A ground-state bootstrap for a spin-½ chain with XX, XZ, ZX and ZZ terms

Each site n ∈ ℤ has a spin ½, with Pauli matrices Xₙ, Yₙ, Zₙ, and

H = Σₙ [−XₙXₙ₊₁ + XₙZₙ₊₁ + ZₙXₙ₊₁ + ZₙZₙ₊₁].

Without a trial state, bound ⟨XₙZₙ₊₁⟩ and the energy per site, e, in every translation-invariant ground state.

Bounds are rounded outwards (lower ones down, upper ones up). Widths and percentages come from the printed bounds.

A ground state is stationary and no local operator A can lower its energy, so ⟨[H, A]⟩ = 0 and ⟨A†[H, A]⟩ ≥ 0. Here

[H, Xₙ] = 2i(Xₙ₋₁Yₙ + Zₙ₋₁Yₙ + YₙXₙ₊₁ + YₙZₙ₊₁),
[H, Yₙ] = 2i(−Xₙ₋₁Xₙ − Xₙ₋₁Zₙ − Zₙ₋₁Xₙ + Zₙ₋₁Zₙ − XₙXₙ₊₁ − XₙZₙ₊₁ − ZₙXₙ₊₁ + ZₙZₙ₊₁),
[H, Zₙ] = 2i(Xₙ₋₁Yₙ − Zₙ₋₁Yₙ + YₙXₙ₊₁ − YₙZₙ₊₁).

A semidefinite program over locally translation-invariant density matrices on three spins gives only ⟨XₙZₙ₊₁⟩ ≥ −0.708. Each line adds one equation, or the real part of one inequality, rescaled and with its strings translated to the origin. It was picked for its gain and brevity, from up to 12 violated ones tried at that step. Its value at the previous optimum and the program's new bound follow. Any last steps that gained almost nothing are left out.
- A = X₁ + Z₁ − iY₁X₂: ⟨6X₁X₂ − 3X₁Z₂ − 5Z₁X₂ − 2Z₁Z₂ − 4X₁X₃⟩ ≥ 4 (was 2.31), and now ⟨XₙZₙ₊₁⟩ ≥ −0.707.
- A = Y₁: ⟨X₁X₂ + X₁Z₂ + Z₁X₂ − Z₁Z₂⟩ = 0 (was −1.35), and now ⟨XₙZₙ₊₁⟩ ≥ −0.584.
- A = X₂ − Z₂ − iZ₁Y₂: ⟨2X₁X₂ − 3X₁Z₂ − 5Z₁X₂ − 6Z₁Z₂ − 4Z₁Z₃⟩ ≥ 4 (was 3.73), and now ⟨XₙZₙ₊₁⟩ ≥ −0.581.

Starting afresh from ⟨XₙZₙ₊₁⟩ ≤ 0.708:
- A = Z₁ − iY₁X₂ + iY₁Z₂: ⟨6X₁X₂ − 7X₁Z₂ − 3Z₁X₂ − 4Z₁Z₂ − 2X₁X₃ + 2X₁Z₃ + 2Z₁X₃ − 2Z₁Z₃⟩ ≥ 4 (was −5.46), and now ⟨XₙZₙ₊₁⟩ ≤ 0.189.
- A = Y₁: ⟨X₁X₂ + X₁Z₂ + Z₁X₂ − Z₁Z₂⟩ = 0 (was 0.71), and now ⟨XₙZₙ₊₁⟩ ≤ 0.153.
- A = 2X₂ − 2iY₁Z₂ − iZ₁Y₂: ⟨2X₁X₂ − 17X₁Z₂ + 4Y₁Y₂ − 3Z₁X₂ − 18Z₁Z₂ + 8X₁X₃ − 4X₁Z₃ − 8Z₁X₃ − 4Z₁Z₃⟩ ≥ 4 (was −0.77), and now ⟨XₙZₙ₊₁⟩ ≤ 0.114.
- A = 2Z₁ − iY₁X₂ + 2iY₁Z₂: ⟨18X₁X₂ − 21X₁Z₂ − 7Z₁X₂ − 10Z₁Z₂ − 4X₁X₃ + 8X₁Z₃ + 4Z₁X₃ − 8Z₁Z₃⟩ ≥ 12 (was 10.47), and now ⟨XₙZₙ₊₁⟩ ≤ 0.086.

Starting afresh from e ≤ 2.001:
- A = Y₁ + Y₂ + iZ₁X₂: ⟨4X₁X₂ − 3X₁Z₂ − 2Y₁Y₂ − 4Z₁X₂ − 4Z₁Z₂ − X₁X₃ − Z₁Z₃⟩ ≥ 2 (was −9.50), and now e ≤ 0.117.
- A = Z₁ + iX₁Y₂ + 2iY₁Z₂: ⟨3X₁X₂ − 4X₁Z₂ + Y₁Y₂ − Z₁X₂ − 2Z₁Z₂ + X₁X₃ + X₁Z₃⟩ ≥ 1 (was −3.17), and now e ≤ −0.180.
- A = X₁ − iY₁X₂ − iZ₁Y₂: ⟨2X₁X₂ − X₁Z₂ + 2Y₁Y₂ − 7Z₁X₂ − 6Z₁Z₂ − 2Z₁X₃ + 2Z₁Z₃⟩ ≥ 2 (was −3.80), and now e ≤ −0.324.

The state may be averaged over complex conjugation and over the Pauli strings that commute with H, which settles many equations. With the remaining ones that fit the window (for single strings A within it), and the inequalities of all A on k adjacent spins, the bounds are as follows. Widths are those of e, relative to the estimate |e| ≈ 1.80061 from the trial state below.

spins | k | equations | ⟨XₙZₙ₊₁⟩ | e | width / |e| | time
3 | 2 | 1 | −0.545 to −0.169 | −2.001 to −0.942 | 59% | 0.06 s
4 | 3 | 14 | −0.537 to −0.276 | −2.001 to −1.343 | 37% | 0.2 s
5 | 3 | 40 | −0.494 to −0.317 | −1.886 to −1.417 | 26% | 0.4 s
6 | 3 | 200 | −0.492 to −0.334 | −1.886 to −1.485 | 22% | 8 s

A matrix-product state of bond dimension 32 has ⟨XₙZₙ₊₁⟩ = −0.4502 and proves e ≤ −1.80061. On six spins:

conditions | ⟨XₙZₙ₊₁⟩
equations only | −0.667 to 0.667
equations, k = 1 | −0.667 to 0.667
equations, k = 2 | −0.508 to −0.204
equations, k = 3 | −0.492 to −0.334
e ≤ −1.80061 only | −0.591 to −0.310
equations, k = 3, e ≤ −1.80061 | −0.481 to −0.420

The interval from commutators, of width 0.158, is 1.8 times narrower than the one from the trial energy, of width 0.281. On six spins positivity alone gives e ≥ −1.886, and commutators add nothing to these digits. Without a trial state, the best bounds are −0.492 ≤ ⟨XₙZₙ₊₁⟩ ≤ −0.334 and −1.886 ≤ e ≤ −1.485. They come from the first table's row for six spins. The programs' certificates are not printed.